Closed-form bounds for picene in the Hubbard model

The molecule is C₂₂H₁₄, with the SMILES c1ccc2c(c1)ccc1c2ccc2c3ccccc3ccc21. Its 22 carbons, numbered in that order, have one π orbital each, and the 26 bonds are 1–2–3–4–5–6, 7–8–…–22, 1–6, 4–10, 5–7, 9–22, 13–22 and 14–19. The Hamiltonian is H = −t Σ hᵢⱼ + U Σ nᵢ↑nᵢ↓, where hᵢⱼ = Σσ (c†ᵢσ cⱼσ + h.c.) hops along a bond. Here t = 1 and U = 8, so energies are in units of t.

We bracket E₀, the lowest energy of this finite lattice model with 22 π electrons, from the bond graph and its spectrum. Working figures are rounded, while bounds come from interval arithmetic.

Bounds are rounded outwards (lower ones down, upper ones up), and working figures to the nearest. Gaps and percentages come from the printed bounds, and a percentage after “at least” is rounded down.

The graph is bipartite, with the 11 atoms 1, 3, 5, 8, 10, 12, 14, 16, 18, 20 and 22 on one sublattice and 11 on the other, so by Lieb's theorem the ground state has spin 0. Its adjacency matrix A has no zero eigenvalues, and the eigenvalues are ±x, where y = x² solves y¹¹ − 26y¹⁰ + 287y⁹ − … − 169 = 0. So x = 2.5348, 2.2960, 1.9363, 1.5611, 1.5345, 1.3656, 1.2016, 1, 0.8595, 0.6803 and 0.5019. Dropping the repulsion gives E₀ ≥ −2Σx ≥ −30.944.

Langer and Mattis's bound splits H − 44 by spin, into two copies of Tσ + 2Σsᵢ(nᵢσ − ½), where Tσ is one spin's hopping and sᵢ = 2nᵢ,−σ − 1 = ±1 is conserved. With s the diagonal matrix of those signs, each is at least −½tr√(A² + 4 − 2(As + sA)). Changing sign on one sublattice reverses only the last term, so by concavity it can be dropped:
E₀ ≥ 44 − tr√(A² + 4) ≈ 44 − 2(3.2288 + 3.0449 + 2.7837 + 2.5371 + 2.5209 + 2.4217 + 2.3332 + 2.2361 + 2.1769 + 2.1125 + 2.0620) = −10.9156, and the certified bound is E₀ ≥ −10.916.

Counting closed walks avoids the eigenvalues. From tr A² = 52, Jensen's inequality gives E₀ ≥ 44 − 22√(26/11 + 4) ≥ −11.498. The graph has 26 bonds, 38 two-bond paths, 57 three-bond paths, eight three-armed stars and five 6-cycles, so tr A⁴ = 2×26 + 4×38 = 204 and tr A⁶ = 2×26 + 12×38 + 6×57 + 12×8 + 12×5 = 1006. The Gauss rule with these moments of y = x² has nodes at the roots of 446y² − 2881y + 2674, 1.1236 and 5.3361, with weights 15.5237 and 6.4763. It can only overestimate √(y + 4), whose fourth derivative is negative, so E₀ ≥ −10.927, which recovers 98% of the 0.582 that Jensen lost.

For upper bounds, let the two spins fill the negative levels of −A with opposite staggered potentials ±Δ. At Δ = 3.7, with ω = √(x² + Δ²), each eigenvalue ±x contributes −x²/ω to the hopping energy and Δ/ω to the total staggered moment.

x | eigenvalues | ω | x²/ω | Δ/ω
2.5348 | 2 | 4.4850 | 1.4326 | 0.8250
2.2960 | 2 | 4.3545 | 1.2106 | 0.8497
1.9363 | 2 | 4.1760 | 0.8978 | 0.8860
1.5611 | 2 | 4.0158 | 0.6069 | 0.9214
1.5345 | 2 | 4.0056 | 0.5878 | 0.9237
1.3656 | 2 | 3.9440 | 0.4728 | 0.9381
1.2016 | 2 | 3.8902 | 0.3711 | 0.9511
1.0000 | 2 | 3.8328 | 0.2609 | 0.9654
0.8595 | 2 | 3.7985 | 0.1945 | 0.9741
0.6803 | 2 | 3.7620 | 0.1230 | 0.9835
0.5019 | 2 | 3.7339 | 0.0675 | 0.9909

The hopping energy is −12.4510, and the moment per atom is m = 0.92808. Each atom's double occupancy is (1 − mᵢ²)/4, and uneven moments only lower the total, so this spin-density wave's repulsion is at most 44(1 − m²) ≈ 6.1014, and E₀ ≤ −6.349. A self-consistent unrestricted determinant reaches −6.357, with |n↑ − n↓| = 0.94 (1, 2, 3, 6, 7, 8, 11, 12, 15, 16, 17, 18, 20, 21) and 0.91 (4, 5, 9, 10, 13, 14, 19, 22) on the atoms in brackets.

A product of singlets puts the six-electron ground state on the hexagons {1, 2, 3, 4, 5, 6}, {9, 10, 11, 12, 13, 22} and {14, 15, 16, 17, 18, 19} (at most −2.0481 each) and the two-electron one on 7–8 and 20–21 (4 − √20 = −0.4721 each). The other six bonds average to zero, so E₀ ≤ −7.088.

With the product of singlets, −10.916 ≤ E₀ ≤ −7.088, a gap of 54% of that state's binding energy from separate atoms. A matrix-product state of bond dimension 200 reaches −8.196, so at least 28% of that gap is on the upper side. The ground state is also a trial state at any other U′, with energy E₀ + (U′ − 8)D, where D = Σ⟨nᵢ↑nᵢ↓⟩. Langer and Mattis's bound is −16.823 at U′ = 4 and −5.390 at U′ = 18.5, so (−5.390 + 8.196)/10.5 ≤ D ≤ (−8.196 + 16.823)/4. The mean double occupancy D/22 therefore lies between 0.012 and 0.099.